Effective mass along ∇x from the ground state's density, in a hexagonal lattice with plane group p3m1

In the infinite continuum, H = −∇² + (∇²√ρ)/√ρ has ground state √ρ, where

ρ = 1 − 0.25 C₁ − 0.5 C₂
C₁ = cos x + cos y + cos(x − y)
C₂ = sin x − sin y − sin(x − y)

The coordinates are the phases of the reciprocal basis vectors, in which ∇² = ∂x² + ∂x∂y + ∂y². For small k along ∇x the lowest band is φ|k|². Bound φ = m/m*, which is also a mean-field condensate's superfluid fraction at this density.

Bounds are rounded outwards (lower ones down, upper ones up). Percentages come from the printed numbers.

For periodic u, the state √ρ exp(iκ(x + u)) has energy κ²J, where J = ⟨ρ|∇(x + u)|²⟩ is a mean over the cell. The best u is exact to order κ², so φ = min J. Subdividing the cell proves 0.07 ≤ ρ ≤ 2.68, so φ ≥ 0.07. By Cauchy–Schwarz, any conserved current also gives a lower bound. A uniform one gives φ ≥ 1/⟨1/ρ⟩ ≥ 0.57. At fixed x, ρ averages to 1 − 0.25 cos x − 0.5 sin x, so the best u(x) gives the harmonic mean of that, φ ≤ 0.83.

Any u has a residual r = ∇·ρ∇(x + u), and correcting it would lower J by exactly ⟨r (−∇·ρ∇)⁻¹ r⟩. Replacing ρ there by its extremes puts the minimum between J − R/0.07 and J − R/2.68, where R = ⟨r (−∇²)⁻¹ r⟩. These eleven waves are needed, with −∇²f = tf:

wave | t | mean square
f₁ = cos x | 1 | 1/2
f₂ = sin x | 1 | 1/2
f₃ = cos y + cos(x − y) | 1 | 1
f₄ = sin y + sin(x − y) | 1 | 1
f₅ = cos(2x − y) + cos(x + y) | 3 | 1
f₆ = sin(2x − y) + sin(x + y) | 3 | 1
f₇ = cos(x − 2y) | 3 | 1/2
f₈ = cos 2x | 4 | 1/2
f₉ = sin 2x | 4 | 1/2
f₁₀ = cos 2y + cos(2x − 2y) | 4 | 1
f₁₁ = sin 2y + sin(2x − 2y) | 4 | 1

∇x·∇C₁ = −f₂ − 0.5 f₄ and ∇x·∇C₂ = f₁ − 0.5 f₃. So u = 0 has r = −0.5 f₁ + 0.25 f₂ + 0.25 f₃ + 0.125 f₄ and R = 0.5²×(1/2)/1 + 0.25²×(1/2)/1 + 0.25²×1/1 + 0.125²×1/1 ≈ 0.2344, giving −2.35 ≤ φ ≤ 0.92, which gains nothing from below. Next vary u in f₁, f₂, f₃ and f₄.

−∇·(C₁∇f₁) = (1/4) f₃ + (3/4) f₅ + f₈
−∇·(C₂∇f₁) = (1/4) f₄ − (3/4) f₆ + f₉
−∇·(C₁∇f₂) = (1/4) f₄ + (3/4) f₆ + f₉
−∇·(C₂∇f₂) = −(1/4) f₃ + (3/4) f₅ − f₈
−∇·(C₁∇f₃) = (1/2) f₁ + (1/4) f₃ + (3/4) f₅ + (3/2) f₇ + f₁₀
−∇·(C₂∇f₃) = −(1/2) f₂ + (1/4) f₄ + (3/4) f₆ − f₁₁
−∇·(C₁∇f₄) = (1/2) f₂ − (1/4) f₄ + (3/4) f₆ + f₁₁
−∇·(C₂∇f₄) = (1/2) f₁ + (1/4) f₃ − (3/4) f₅ − (3/2) f₇ + f₁₀

With coefficients c₁, c₂, c₃ and c₄, J = 1 + 0.5 c₁ − 0.25 c₂ − 0.5 c₃ − 0.25 c₄ + 0.5 c₁² − 0.125 c₁c₃ − 0.25 c₁c₄ + 0.5 c₂² + 0.25 c₂c₃ − 0.125 c₂c₄ + 0.9375 c₃² − 0.25 c₃c₄ + 1.0625 c₄². Near its minimum, u = −0.45 f₁ + 0.21 f₂ + 0.22 f₃ + 0.1 f₄ has J ≈ 0.794 and
r = 0.0025 f₁ − 0.0025 f₂ + 0.001875 f₃ + 0.003125 f₄ − 0.001875 f₅ + 0.309375 f₆ + 0.0075 f₇ − 0.2175 f₈ − 0.1725 f₉ + 0.105 f₁₀ − 0.085 f₁₁.
Then R ≈ 0.0461 (its largest parts being 69% from f₆, 13% from f₈ and 8.1% from f₉), so 0.13 ≤ φ ≤ 0.78. The best u has the symmetry of ∇x·∇ρ, and all such waves up to a cutoff give:

symmetrized waves in u | J ≤ | φ ≥ | φ ≤ | width/(1 − φ) | time
4 with t ≤ 1 | 0.80 | 0.13 | 0.78 | 250% | 5 ms
11 with t ≤ 4 | 0.76 | 0.61 | 0.75 | 54% | 0.7 ms
30 with t ≤ 13 | 0.7408 | 0.7329 | 0.7406 | 3.0% | 0.8 ms
69 with t ≤ 36 | 0.73996 | 0.73948 | 0.73995 | 0.18% | 1 ms
155 with t ≤ 79 | 0.7398960 | 0.7398895 | 0.7398959 | 0.0025% | 6 ms

So 1.351541 ≤ m*/m ≤ 1.351554. Second order in ρ − 1 gives 1 − 0.2344, which is provably too high, by about 9.9% of 1 − φ.

Changing the modulation gives:

ρ | second order | certified φ
1 − 0.125 C₁ − 0.25 C₂ | 0.941 | [0.942, 0.943]
1 + 0.125 C₁ + 0.25 C₂ | 0.941 | [0.930, 0.931]
1 − 0.25 C₁ | 0.953 | [0.946, 0.947]